Temple's bound for He₂H⁴⁺ as a bent triatomic

Nuclei 1–3, of charges 2, 1, 2, are fixed in the xy plane with R₁₂ = 1.2, R₂₃ = 1.8 and an angle of 150° at 2, which the x axis bisects. An electron in ℝ³, at distances r₁, r₂, r₃ from them, has H = −½Δ − 2/r₁ − 1/r₂ − 2/r₃ in atomic units. We enclose its ground energy E from a trial function's mean ⟨H⟩ and variance σ².

Bounds are rounded outwards (lower ones down, upper ones up), and gaps come from the printed numbers. Each basis's ⟨H⟩ and Eckart's numerator are rounded up, and ρ and Eckart's denominator down.

The point group is Cs, and no two sites are equivalent. The distances, which the sums use unrounded, are
site | to 1 | to 2 | to 3 | others' charge/distance, summed | ⟨H⟩ in its 1s orbital
1 | 0 | 1.2 | 2.90 | 1.52 | −3.50
2 | 1.2 | 0 | 1.8 | 2.78 | −2.86
3 | 2.90 | 1.8 | 0 | 1.24 | −3.24

The ground state has no node, so the group leaves it unchanged, and all trial functions below are invariant too. If ρ is at most the next level of that symmetry, then ⟨(H−E)(H−ρ)⟩ ≥ 0, so E ≥ ⟨H⟩ − σ²/(ρ − ⟨H⟩) once ⟨H⟩ < ρ. Birman–Schwinger with N Sturmian shells on each of the 3 sites and a bounded tail certifies these floors under the first three such levels:
N | lowest | second | third | time
2 | −4.65 | −4.52 | −2.97 | 20 ms
4 | −3.87 | −3.57 | −2.45 | 20 ms
6 | −3.72 | −3.37 | −2.31 | 50 ms
8 | −3.68 | −3.32 | −2.26 | 0.1 s
12 | −3.66 | −3.28 | −2.24 | 1.3 s
13 | −3.654 | −3.277 | −2.233 | 2.8 s
So take ρ = −3.28.

As a first trial function u, add up
e^(−0.3r₁²) + 10e^(−1.5r₁²) + 9e^(−10r₁²);
e^(−0.3r₂²) + 4e^(−1.5r₂²) + e^(−10r₂²);
2e^(−1.5r₃²) + 2e^(−10r₃²).
With T = −½Δ and V = T − H, normalized u has ⟨T⟩ = 1.646, ⟨V⟩ = 5.240, ‖Tu‖² = 10.72, 2⟨Tu,Vu⟩ = 33.63 and ⟨V²⟩ = 39.10. So ⟨H⟩ is in [−3.594, −3.593] and σ² = ‖Hu‖² − ⟨H⟩² ≈ 10.72 − 33.63 + 39.10 − 12.92, from unrounded integrals, is at most 3.27, which gives E ≥ −3.594 − 3.27/0.313 ≥ −14.1.

Now give each site Gaussians with exponents 0.08×2.5ʲ, j = 0–31 for s, 1–10 for p, 1–6 for d and 2–4 for f, and keep their combinations of that symmetry; the interval integrals take 1.9 s. Temple uses the Ritz vector, and Lehmann's bound is Temple's maximized over the basis, which grows in j or in angular momentum, whichever gives the smaller σ². The split is the percentage of σ² within 0.06 of a site, from 0.06 to 0.6, and beyond 0.6 (uncertified).
basis | size | ⟨H⟩ | σ² ≤ | split | Temple | Lehmann | its gap/(−E)
s, j≤3 | 12 | −3.446 | 3.38 | 36/54/10 | −23.81 | −21.88 | 506%
s, j≤6 | 21 | −3.619 | 2.78 | 83/15/2 | −11.82 | −9.93 | 173%
s, j≤10 | 33 | −3.625 | 0.633 | 86/8/6 | −5.46 | −5.25 | 45%
s, j≤15 | 48 | −3.625 | 0.143 | 40/31/29 | −4.04 | −4.03 | 11%
sp, j≤15 | 108 | −3.643 | 0.0631 | 90/5/5 | −3.82 | −3.81 | 4.6%
sp, j≤20 | 123 | −3.6432 | 0.0121 | 49/26/25 | −3.677 | −3.675 | 0.87%
spd, j≤20 | 177 | −3.6436 | 0.00604 | 96/2/2 | −3.661 | −3.660 | 0.45%
spd, j≤25 | 192 | −3.64367 | 0.000855 | 70/12/18 | −3.6461 | −3.6460 | 0.064%
spd, j≤31 | 210 | −3.643677 | 0.000306 | 15/34/51 | −3.64452 | −3.64444 | 0.021%
spdf, j≤31 | 246 | −3.643687 | 0.000118 | 40/27/33 | −3.64402 | −3.64396 | 0.0075%
In the last row Temple's bound is 0.000118/0.364 ≈ 0.00032 under ⟨H⟩, and beats the Sturmian floor −3.654.

Raising the top exponent from 7.3×10⁶ to 7.1×10⁸ divides σ² by 7.1 and lifts Temple's bound by 0.015, while the unrounded ⟨H⟩ moves by less than 10⁻⁹. A missing cusp costs variance in proportion to (charge × ψ)² at the site. The best ψ has |ψ| = 1.4 at {1}, |ψ| = 0.48 at {2} and |ψ| = 0.34 at {3}, which, counting every site, predicts shares of 92%, 3% and 5%; within 0.06 of the sites, the row spd, j≤20 has 92%, 3% and 5%.

Leaving out some of the 246 functions moves the two unrounded bounds as follows:
left out | ⟨H⟩ rises by | Lehmann falls by
j>10 | 2.7×10⁻⁵ | 1.3
exponents up to 0.2 | 3.5×10⁻⁵ | 0.00038
p | 0.0058 | 0.094
d | 0.00033 | 0.011
f | 1.0×10⁻⁵ | 0.00048
those on {1} | 0.17 | 0.19
those on {2} | 0.012 | 0.41
those on {3} | 0.0095 | 0.0037

The second level's floor from N = 2, −4.52, is under E itself and can't serve as ρ. With ρ = −3.57 from N = 4, Temple's last gap would be 0.0016 in place of 0.00032. Lehmann's method with two levels under ρ = −2.24 gives E ≥ −3.64376. Its floor for the second level of this symmetry, with the second Ritz value, puts that level in [−3.261445, −3.261346], which is [0.38224, 0.38242] above E. By Eckart's inequality, at most (⟨H⟩ − E)/(ρ − E) ≤ 7.3×10⁻⁵/0.363 ≤ 0.00021 of the last Ritz vector's squared norm lies outside the true state. Altogether −3.64376 ≤ E ≤ −3.643687.